Sobolev-type inequalities for a quadratic-plus-cubic potential on the line

(a) A particle on the line has H = −d²/dx² + V with V = |x|³/4 + x² (ħ²/2m = 1). E₀ is its lowest energy. Bound E₀ from below by integrals over the classically allowed region.
(b) As in (a), with V = |x|³/4 + 4x².
(c) As in (a), with V = |x|³/4 + 9x².

Bounds are rounded outwards (lower ones down, upper ones up), and integrals are rounded up. Gaps and percentages come from the rounded numbers as printed.

(a) The ground state has no node, so work among even states. By symmetry all formulas are written for x > 0.

On the line, a well −v binds with energy at most κ², where κ^(2p − 1) = Cₚ∫vᵖ, C₁ = 1/2, C₂ = 3/16 and C₃ = 5/36 (Keller's sharp form of Sobolev's inequality). V increases, so with μ = V(R) it is at least μ − v, where v = μ − V on |x| < R and 0 elsewhere.

With x = Rs, μ − V = a(1 − s³) + b(1 − s²), where a = R³/4 and b = R². With Iₚ = ∫vᵖ over (0, R), E₀ ≥ μ − (2CₚIₚ)^(2/(2p − 1)).

I₁ = R(3a/4 + 2b/3) = 3R⁴/16 + 2R³/3. At R = 0.9, with each term rounded up, that is at most 0.1231 + 0.486 = 0.6091, so E₀ ≥ (1/4)·0.9³ + 0.9² − (0.6091)² > 0.6212.

I₂ = R(9a²/14 + 7ab/6 + 8b²/15) = 9R⁷/224 + 7R⁶/24 + 8R⁵/15. At R = 1.4, with each term rounded up, that is at most 0.424 + 2.197 + 2.869 = 5.49, so E₀ ≥ (1/4)·1.4³ + 1.4² − ((3/8)·5.49)^(2/3) > 1.0276.

I₃ = R(81a³/140 + 67a²b/42 + 59ab²/40 + 16b³/35) = 81R¹⁰/8960 + 67R⁹/672 + 59R⁸/160 + 16R⁷/35. At R = 1.7, with each term rounded up, that is at most 1.83 + 11.83 + 25.73 + 18.76 = 58.15, so E₀ ≥ (1/4)·1.7³ + 1.7² − ((5/18)·58.15)^(2/5) > 1.0752.

Upper bound. The mean energy of any trial state is at least E₀. The state ψ = e^(−a²x²/2) has ⟨xⁿ⁺²⟩/⟨xⁿ⟩ = (n + 1)/(2a²) and ⟨x⟩ = 1/(√π·a), and kinetic energy a²/2. So ⟨H⟩ = a²/2 + 1/(4√π·a³) + 1/(2a²), which has a minimum near a = 1.09, and a = 11/10 gives E₀ ≤ 121/200 + 250/(1331√π) + 50/121 < 1.1242.

So 1.0752 ≤ E₀ ≤ 1.1242, a gap of 4.4% of the zero-point energy. Numerically (uncertified) E₀ ≈ 1.12330. On the same scale the lower bounds 0.6212, 1.0276 and 1.0752 miss it by 45%, 8.5% and 4.3%, and the upper by 0.080%.

(b) With x = Rs, μ − V = a(1 − s³) + b(1 − s²), where a = R³/4 and b = 4R².

I₁ = R(3a/4 + 2b/3) = 3R⁴/16 + 8R³/3. At R = 0.6, with each term rounded up, that is at most 0.0243 + 0.576 = 0.6003, so E₀ ≥ (1/4)·0.6³ + 4·0.6² − (0.6003)² > 1.13363.

I₂ = R(9a²/14 + 7ab/6 + 8b²/15) = 9R⁷/224 + 7R⁶/6 + 128R⁵/15. At R = 1, with each term rounded up, that is at most 0.041 + 1.167 + 8.534 = 9.742, so E₀ ≥ 1/4 + 4 − ((3/8)·9.742)^(2/3) > 1.87797.

I₃ = R(81a³/140 + 67a²b/42 + 59ab²/40 + 16b³/35) = 81R¹⁰/8960 + 67R⁹/168 + 59R⁸/10 + 1024R⁷/35. At R = 1.3, with each term rounded up, that is at most 0.2 + 4.3 + 48.2 + 183.6 = 236.3, so E₀ ≥ (1/4)·1.3³ + 4·1.3² − ((5/18)·236.3)^(2/5) > 1.97756.

Upper bound. The state ψ = e^(−a²x²/2) has ⟨xⁿ⁺²⟩/⟨xⁿ⟩ = (n + 1)/(2a²) and ⟨x⟩ = 1/(√π·a), and kinetic energy a²/2. So ⟨H⟩ = a²/2 + 1/(4√π·a³) + 2/a², which has a minimum near a = 1.44, and a = 23/16 gives E₀ ≤ 529/512 + 1024/(12167√π) + 512/529 < 2.04856.

So 1.97756 ≤ E₀ ≤ 2.04856, a gap of 3.5% of the zero-point energy. Numerically (uncertified) E₀ ≈ 2.048491. On the same scale the lower bounds 1.13363, 1.87797 and 1.97756 miss it by 45%, 8.3% and 3.5%, and the upper by 0.0034%.

(c) With x = Rs, μ − V = a(1 − s³) + b(1 − s²), where a = R³/4 and b = 9R².

I₁ = R(3a/4 + 2b/3) = 3R⁴/16 + 6R³. At R = 0.5, with each term rounded up, that is at most 0.0118 + 0.75 = 0.7618, so E₀ ≥ (1/4)·0.5³ + 9·0.5² − (0.7618)² > 1.700.

I₂ = R(9a²/14 + 7ab/6 + 8b²/15) = 9R⁷/224 + 21R⁶/8 + 216R⁵/5. At R = 0.9, with each term rounded up, that is at most 0.02 + 1.4 + 25.51 = 26.93, so E₀ ≥ (1/4)·0.9³ + 9·0.9² − ((3/8)·26.93)^(2/3) > 2.800.

I₃ = R(81a³/140 + 67a²b/42 + 59ab²/40 + 16b³/35) = 81R¹⁰/8960 + 201R⁹/224 + 4779R⁸/160 + 11664R⁷/35. At R = 1, with each term rounded up, that is at most 0.1 + 0.9 + 29.9 + 333.3 = 364.2, so E₀ ≥ 1/4 + 9 − ((5/18)·364.2)^(2/5) > 2.911.

Upper bound. The state ψ = e^(−a²x²/2) has ⟨xⁿ⁺²⟩/⟨xⁿ⟩ = (n + 1)/(2a²) and ⟨x⟩ = 1/(√π·a), and kinetic energy a²/2. So ⟨H⟩ = a²/2 + 1/(4√π·a³) + 9/(2a²), which has a minimum near a = 1.74, and a = 7/4 gives E₀ ≤ 49/32 + 16/(343√π) + 72/49 < 3.027.

So 2.911 ≤ E₀ ≤ 3.027, a gap of 3.8% of the zero-point energy. Numerically (uncertified) E₀ ≈ 3.0269. On the same scale the lower bounds 1.700, 2.800 and 2.911 miss it by 44%, 7.5% and 3.8%, and the upper by under 0.01%.